A wire network of nine cells at flux 1/12 per square

· · · 1 · · ·
2 2 · 3 · · ·
4 4 4 5 6 6 7
· · 4 5 8 9 ·

Equal digits mark the unit squares of one cell, and thin wires follow the cells' outlines. With f = 1/12 flux quanta per square, bound the lowest eigenvalue λ of (−i d/ds − a)², where a is the vector potential along a wire and junctions are Kirchhoff. In a superconductor, λ sets the Little–Parks shift of Tc.

Bounds are rounded outwards (lower ones down, upper ones up). Percentages come from the printed bounds.

From the picture's lower left corner, the junctions are at A(3, 3), B(4, 3), C(0, 2), D(2, 2), E(3, 2), F(4, 2), G(6, 2), H(4, 1), I(5, 1), J(6, 1), K(3, 0), L(4, 0), M(5, 0). A ring of length P whose flux is δ from an integer costs at least (2πδ/P)². Share out each wire's kinetic energy among rings:

cells enclosed | wires | P | flux | level | share | share×level ≥
1 | AB AB′ | 4 | 1/12 | π²/576 | 1/2 | 0.0085
2 | CD CD′ | 6 | 1/6 | π²/324 | 1/3 | 0.0101
3 | AB AE BF EF | 4 | 1/12 | π²/576 | 1/6 | 0.0028
7 | GJ GJ′ | 4 | 1/12 | π²/576 | 1/3 | 0.0057
1, 3 | AB′ AE BF EF | 6 | 1/6 | π²/324 | 1/6 | 0.0050
2, 4 | CD′ CK DE EK | 12 | 1/2 | π²/144 | 1/3 | 0.0228
4, 5 | CD CK DE EF FH HL KL | 12 | 1/2 | π²/144 | 1/3 | 0.0228
6, 7, 9 | FG FH GJ′ HI IM JM | 10 | 1/3 | π²/225 | 1/3 | 0.0146
1, 3, 5, 6 | AB′ AE BF EK FG GJ HI HL IJ KL | 14 | 1/2 | π²/196 | 1/6 | 0.0083
3, 5, 6, 8 | AB AE BF EK FG GJ IJ IM KL LM | 12 | 1/2 | π²/144 | 1/3 | 0.0228
6, 7, 8, 9 | FG FH GJ′ HL JM LM | 10 | 5/12 | π²/144 | 1/6 | 0.0114
1, 3, 5, 8, 9 | AB′ AE BF EK FH HI IJ JM KL LM | 14 | 1/2 | π²/196 | 1/6 | 0.0083

No wire's shares may exceed 1 in all, and each wire collects share×level from every ring through it. The phase θ is for later.

wire | cells beside it | ℓ | θ = 2πf∫x dy | share used | cost per probability
AB | 1, 3 | 1 | 0 | 1 | 0.0085 + 0.0028 + 0.0228 = 0.0341
AB′ | 1 | 3 | −π/6 | 1 | 0.0085 + 0.0050 + 0.0083 + 0.0083 = 0.0301
AE | 3 | 1 | −π/2 | 1 | 0.0028 + 0.0050 + 0.0083 + 0.0228 + 0.0083 = 0.0472
BF | 3 | 1 | −2π/3 | 1 | 0.0028 + 0.0050 + 0.0083 + 0.0228 + 0.0083 = 0.0472
CD | 2, 4 | 2 | 0 | 2/3 | 0.0101 + 0.0228 = 0.0329
CD′ | 2 | 4 | −π/3 | 2/3 | 0.0101 + 0.0228 = 0.0329
CK | 4 | 5 | −π/3 | 2/3 | 0.0228 + 0.0228 = 0.0456
DE | 4 | 1 | 0 | 2/3 | 0.0228 + 0.0228 = 0.0456
EF | 3, 5 | 1 | 0 | 2/3 | 0.0028 + 0.0050 + 0.0228 = 0.0306
EK | 4, 5 | 2 | −π | 1 | 0.0228 + 0.0083 + 0.0228 + 0.0083 = 0.0622
FG | 6 | 2 | 0 | 1 | 0.0146 + 0.0083 + 0.0228 + 0.0114 = 0.0571
FH | 5, 6 | 1 | −2π/3 | 1 | 0.0228 + 0.0146 + 0.0114 + 0.0083 = 0.0571
GJ | 6, 7 | 1 | −π | 5/6 | 0.0057 + 0.0083 + 0.0228 = 0.0368
GJ′ | 7 | 3 | −7π/6 | 5/6 | 0.0057 + 0.0146 + 0.0114 = 0.0317
HI | 6, 8 | 1 | 0 | 2/3 | 0.0146 + 0.0083 + 0.0083 = 0.0312
HL | 5, 8 | 1 | −2π/3 | 2/3 | 0.0228 + 0.0083 + 0.0114 = 0.0425
IJ | 6, 9 | 1 | 0 | 2/3 | 0.0083 + 0.0228 + 0.0083 = 0.0394
IM | 8, 9 | 1 | −5π/6 | 2/3 | 0.0146 + 0.0228 = 0.0374
JM | 9 | 2 | −π | 2/3 | 0.0146 + 0.0114 + 0.0083 = 0.0343
KL | 5 | 1 | 0 | 1 | 0.0228 + 0.0083 + 0.0228 + 0.0083 = 0.0622
LM | 8 | 1 | 0 | 2/3 | 0.0228 + 0.0114 + 0.0083 = 0.0425

The cheapest wire bounds the whole, so λ ≥ 0.0301, set by AB′. From above, London's trial state has constant modulus. If its phase winds (0, 0, 0, 1, 0, 0, 0, 0, 0) times around the cells, its loop currents 2πj obey Kirchhoff's equations, with lengths as resistances and winding − flux as the source:

4j₁ − j₃ = −1/12
6j₂ − 2j₄ = −1/6
−j₁ + 4j₃ − j₅ = −1/12
−2j₂ + 10j₄ − 2j₅ = 1 − 1/3
−j₃ − 2j₄ + 6j₅ − j₆ − j₈ = −1/6
−j₅ + 6j₆ − j₇ − j₈ − j₉ = −1/6
−j₆ + 4j₇ = −1/12
−j₅ − j₆ + 4j₈ − j₉ = −1/12
−j₆ − j₈ + 4j₉ = −1/12

Thus j ≈ (−0.029982, −0.008314, −0.036595, 0.058391, −0.033065, −0.056487, −0.034955, −0.055424, −0.048811), and Σj×(right side) ≈ 0.0723856. Times 4π², over the total length 36, this gives λ ≤ 0.07938. The windings (0, 0, 0, 0, 0, 0, 0, 0, 0) give the next-lowest value, 0.07956.

Solving on each wire gives an exact count. The levels below k² number Σ⌊kℓ/π⌋ plus the negative pivots of the Hermitian matrix with diagonal Σ cot kℓ and off-diagonals −Σexp(iθ)/sin kℓ.

Here every kℓ is below π, so only the pivots count.

k | pivots, A to M | count
0.2595 | 8.55, 5.41, 2.62, 3.15, 5.42, 4.97, 5.71, 7.81, 9.36, 3.44, 3.93, 5.24, 0.0055 | 0
0.2596 | 8.54, 5.41, 2.62, 3.15, 5.41, 4.97, 5.71, 7.80, 9.35, 3.43, 3.92, 5.23, −0.0029 | 1

The count gives 0.067340 ≤ λ ≤ 0.067393. The rings reach 45% of that upper bound, and London's exceeds it by 18%.

The three methods at this and other fields:

flux f | rings' bound, best shares | λ | London's bound | windings
1/12 | 0.0319 | 0.067340 to 0.067393 | 0.0794 | (0, 0, 0, 1, 0, 0, 0, 0, 0)
1/6 | 0.0424 | 0.104 to 0.105 | 0.148 | (0, 0, 0, 1, 0, 1, 0, 0, 0)
1/4 | 0.0685 | 0.131 to 0.132 | 0.206 | (0, 0, 0, 1, 1, 1, 0, 0, 0)
1/3 | 0.0381 | 0.113 to 0.114 | 0.221 | (0, 1, 0, 1, 1, 1, 0, 0, 0)
5/12 | 0.0495 | 0.0931 to 0.0932 | 0.308 | (1, 1, 0, 2, 1, 1, 0, 0, 1)
1/2 | 0.0187 | 0.0559 to 0.0560 | 0.292 | (0, 1, 1, 2, 1, 1, 0, 0, 1)